Lowest level of a hexomino with free, attractive and hard walls

A · ·
B C D
E · F

In the union of these 6 unit squares, a particle has the energy ∫|∇ψ|² + ∮αψ², so that ∂ψ/∂n + αψ = 0 on the boundary. Here α = ∞ (hard, ψ = 0) along the right of DF; α = −2 along the right of E, the bottom of E and the bottom of F; and α = 0 (free, or Neumann) on every other wall. Bound the lowest eigenvalue λ, in the continuum, and decide its sign. Also bound s = ∫ψ² over the walls with α = −2, for the normalized ground state.

Bounds are rounded outwards (lower ones down, upper ones up). Gaps and the bounds on s come from the printed numbers.

Along a straight run of squares, the energy per unit probability is at least the lowest level of an interval with the same length and end coefficients.

direction | runs | length | α at the ends | level ≥
along x | A | 1 | 0, 0 | 0
along x | BCD | 3 | 0, ∞ | 0.274
along x | E | 1 | −2, 0 | −4.266
along x | F | 1 | 0, ∞ | 2.467
along y | ABE | 3 | −2, 0 | −4.001
along y | C | 1 | 0, 0 | 0
along y | DF | 2 | −2, 0 | −4.006

No square's two runs are cheaper than E's, so slicing gives λ ≥ −8.267.

From above, try a piecewise bilinear ψ with these corner values:

 0  0  ·  ·
 0  0  0  0
 1  1  0  0
 4 20  0  0

Summed over A to F, ∫|∇ψ|² = (0 + 6 + 4 + 0 + 1366 + 0)/6 = 688/3 and ∫ψ² = (0 + 12 + 4 + 0 + 2140 + 0)/36 = 539/9. The integral of ψ² is 917/3 where α = −2. So λ ≤ −3438/539 ≤ −6.378.

Hersch's method gives each shared edge its own number p, and adds p∫ψ² over that edge to the energy on one side and −p∫ψ² on the other, which changes nothing in total. Each square then separates into intervals with these Robin coefficients at their ends (α at walls), and λ is at least the lowest square's level. The table gives each interval's two coefficients and its ground state, with rounded constants and coordinates measured within the square, and adds up the exact levels, each rounded down.

square | x ends: ground state | y ends: ground state | level ≥
A | (0, 0): 1 | (−2.8, 0): cosh(2.82(1−y)) | −7.953
B | (0, 2.8): cos(1.17x) | (−3, 2.8): cosh(3.00(1−y) + 1.7) | 1.377 − 9.004 = −7.627
C | (−2.8, 3.1): sinh(2.80(1−x) + 1.5) | (0, 0): 1 | −7.835
D | (−3.1, ∞): sinh(3.09(1−x)) | (3.2, 0): cos(1.21(1−y)) | −9.531 + 1.462 = −8.069
E | (0, −2): cosh(2.07x) | (−2, 3): sinh(1.98(1−y) + 0.80) | −4.266 − 3.939 = −8.205
F | (0, ∞): cos(πx/2) | (−2, −3.2): cosh(3.24y − 0.72) | 2.467 − 10.508 = −8.041

Hence λ ≥ −8.205, set by E. Subdividing tightens this. Each row below uses the optimal p on its grid for the lower bound, and Rayleigh–Ritz with piecewise biquadratic functions for the upper one. The best trial state's kinetic energy is 7.60. Graded parts grow as 1:3:5:… from both ends.

parts per side | numbers p | functions | lower | upper | gap/kinetic energy | time
1 | 5 | 34 | −8.200 | −8.018 | 2.4% | 5 ms
2 equal | 34 | 116 | −8.179 | −8.139 | 0.53% | 10 ms
4 graded | 164 | 424 | −8.1639 | −8.1542 | 0.13% | 20 ms
8 graded | 712 | 1616 | −8.1595 | −8.1572 | 0.030% | 50 ms
16 graded | 2960 | 6304 | −8.15810 | −8.15754 | 0.0074% | 0.2 s

The attraction pulls λ below zero, which the bilinear trial state is the first to prove.

If α = −2 is changed to β, the old ground state shows that the new level is at most −8.15754 + (β + 2)s.

β | lower | upper | hence
−3 | −18.055 | −18.054 | s ≤ 9.90
−2.2 | −9.8141 | −9.8131 | s ≤ 8.29
−1.8 | −6.6614 | −6.6603 | s ≥ 7.48
−1 | −2.1804 | −2.1791 | s ≥ 5.97

The best biquadratic trial state has s = 7.88, with 52.8% along the bottom of E, 47.2% along the right of E and <0.1% along the bottom of F.